Effective mass along ∇x from the ground state's density, in a tetragonal lattice with space group P4₂/mnm

In the infinite continuum, H = −∇² + (∇²√ρ)/√ρ has ground state √ρ, where

ρ = 1 + 0.4 C₁ − 0.3 C₂
C₁ = sin x sin y cos z
C₂ = sin 2x sin y + sin x sin 2y

The coordinates are the phases of the reciprocal basis vectors, in which ∇² = ∂x² + ∂y² + 1.5∂z². For small k along ∇x the lowest band is φ|k|². Bound φ = m/m*, which is also a mean-field condensate's superfluid fraction at this density.

Bounds are rounded outwards (lower ones down, upper ones up). Percentages come from the printed numbers.

For periodic u, the state √ρ exp(iκ(x + u)) has energy κ²J, where J = ⟨ρ|∇(x + u)|²⟩ is a mean over the cell. The best u is exact to order κ², so φ = min J. Subdividing the cell proves 0.24 ≤ ρ ≤ 1.76, so φ ≥ 0.24. By Cauchy–Schwarz, any conserved current also gives a lower bound. A uniform one gives φ ≥ 1/⟨1/ρ⟩ ≥ 0.91, and straight streamlines (Leggett) the mean of each line's harmonic mean, φ ≥ 0.92. At fixed x, ρ averages to 1, so no u(x) improves on φ ≤ 1.

Any u has a residual r = ∇·ρ∇(x + u), and correcting it would lower J by exactly ⟨r (−∇·ρ∇)⁻¹ r⟩. Replacing ρ there by its extremes puts the minimum between J − R/0.24 and J − R/1.76, where R = ⟨r (−∇²)⁻¹ r⟩. These 20 waves are needed, with −∇²f = tf:

wave | t | mean square
f₁ = cos x sin y cos z | 3.5 | 1/8
f₂ = cos 2x sin y | 5 | 1/4
f₃ = cos x sin 2y | 5 | 1/4
f₄ = sin x cos y | 2 | 1/4
f₅ = sin x cos z | 2.5 | 1/4
f₆ = sin 2x | 4 | 1/2
f₇ = sin 2x cos y cos z | 6.5 | 1/8
f₈ = sin x cos 2y cos z | 6.5 | 1/8
f₉ = sin 2x cos 2y | 8 | 1/4
f₁₀ = sin 3x cos y | 10 | 1/4
f₁₁ = sin 2x cos 2z | 10 | 1/4
f₁₂ = sin x cos 3y | 10 | 1/4
f₁₃ = sin 3x cos z | 10.5 | 1/4
f₁₄ = sin 2x cos 2y cos 2z | 14 | 1/8
f₁₅ = sin 3x cos 2y cos z | 14.5 | 1/8
f₁₆ = sin 2x cos 3y cos z | 14.5 | 1/8
f₁₇ = sin 4x | 16 | 1/2
f₁₈ = sin 3x cos 3y | 18 | 1/4
f₁₉ = sin 4x cos 2y | 20 | 1/4
f₂₀ = sin 2x cos 4y | 20 | 1/4

∇x·∇C₁ = f₁ and ∇x·∇C₂ = 2 f₂ + f₃. So u = 0 has r = 0.4 f₁ − 0.6 f₂ − 0.3 f₃ and R = 0.4²×(1/8)/3.5 + 0.6²×(1/4)/5 + 0.3²×(1/4)/5 ≈ 0.02821, giving 0.882 ≤ φ ≤ 0.984, which gains nothing from below. Next vary u in f₁, f₂ and f₃.

−∇·(C₁∇f₁) = (1/4) f₆ − (1/2) f₉ + (5/8) f₁₁ − (7/8) f₁₄
−∇·(C₂∇f₁) = (1/8) f₅ + (5/8) f₇ − (5/8) f₈ + (9/8) f₁₃ − (13/8) f₁₅ − (13/8) f₁₆
−∇·(C₁∇f₂) = −(1/2) f₅ + f₈ + (3/2) f₁₃ − 2 f₁₅
−∇·(C₂∇f₂) = −(1/4) f₄ + (5/4) f₁₀ + (5/4) f₁₂ + 2 f₁₇ − (9/4) f₁₈ − (5/2) f₁₉
−∇·(C₁∇f₃) = f₇ − 2 f₁₆
−∇·(C₂∇f₃) = (1/4) f₄ + (1/2) f₆ + (5/4) f₁₀ − (5/4) f₁₂ − (9/4) f₁₈ − (5/2) f₂₀

With coefficients c₁, c₂ and c₃, J = 1 − 0.1 c₁ + 0.3 c₂ + 0.15 c₃ + 0.4375 c₁² + 1.25 c₂² + 1.25 c₃². Near its minimum, u = 0.11 f₁ − 0.12 f₂ − 0.06 f₃ has J ≈ 0.97179 and
r = 0.015 f₁ + 0.0045 f₄ − 0.019875 f₅ − 0.02 f₆ + 0.044625 f₇ + 0.027375 f₈ + 0.022 f₉ − 0.0675 f₁₀ − 0.0275 f₁₁ − 0.0225 f₁₂ + 0.109125 f₁₃ + 0.0385 f₁₄ − 0.149625 f₁₅ − 0.101625 f₁₆ − 0.072 f₁₇ + 0.1215 f₁₈ + 0.09 f₁₉ + 0.045 f₂₀.
Then R ≈ 0.001386 (its largest parts being 20% from f₁₃, 15% from f₁₈ and 14% from f₁₅), so 0.9660 ≤ φ ≤ 0.9711. The best u has the symmetry of ∇x·∇ρ, and all such waves up to a cutoff give:

symmetrized waves in u | J ≤ | φ ≥ | φ ≤ | width/(1 − φ) | time
7 with t ≤ 5 | 0.9717 | 0.9662 | 0.9710 | 16% | 1 ms
18 with t ≤ 10 | 0.9715 | 0.9667 | 0.9709 | 14% | 5 ms
43 with t ≤ 18.5 | 0.97040 | 0.96943 | 0.97027 | 2.8% | 1 ms
96 with t ≤ 33.5 | 0.97015 | 0.97002 | 0.97014 | 0.40% | 7 ms
213 with t ≤ 58 | 0.9701105 | 0.9701003 | 0.9701091 | 0.029% | 10 ms
470 with t ≤ 101 | 0.97010703 | 0.97010644 | 0.97010695 | 0.0017% | 31 ms

So 1.03081417 ≤ m*/m ≤ 1.03081473. Second order in ρ − 1 gives 1 − 0.02821, which is provably too high, by about 5.6% of 1 − φ. Along ∇z, φ lies in [0.9910, 0.9911], so that direction is lighter.

Changing the modulation gives:

ρ | second order | certified φ
1 + 0.2 C₁ − 0.15 C₂ | 0.9929 | [0.9928, 0.9929]
1 − 0.3 C₂ | 0.9775 | [0.9768, 0.9769]
1 + 0.4 C₁ | 0.9943 | [0.9942, 0.9943]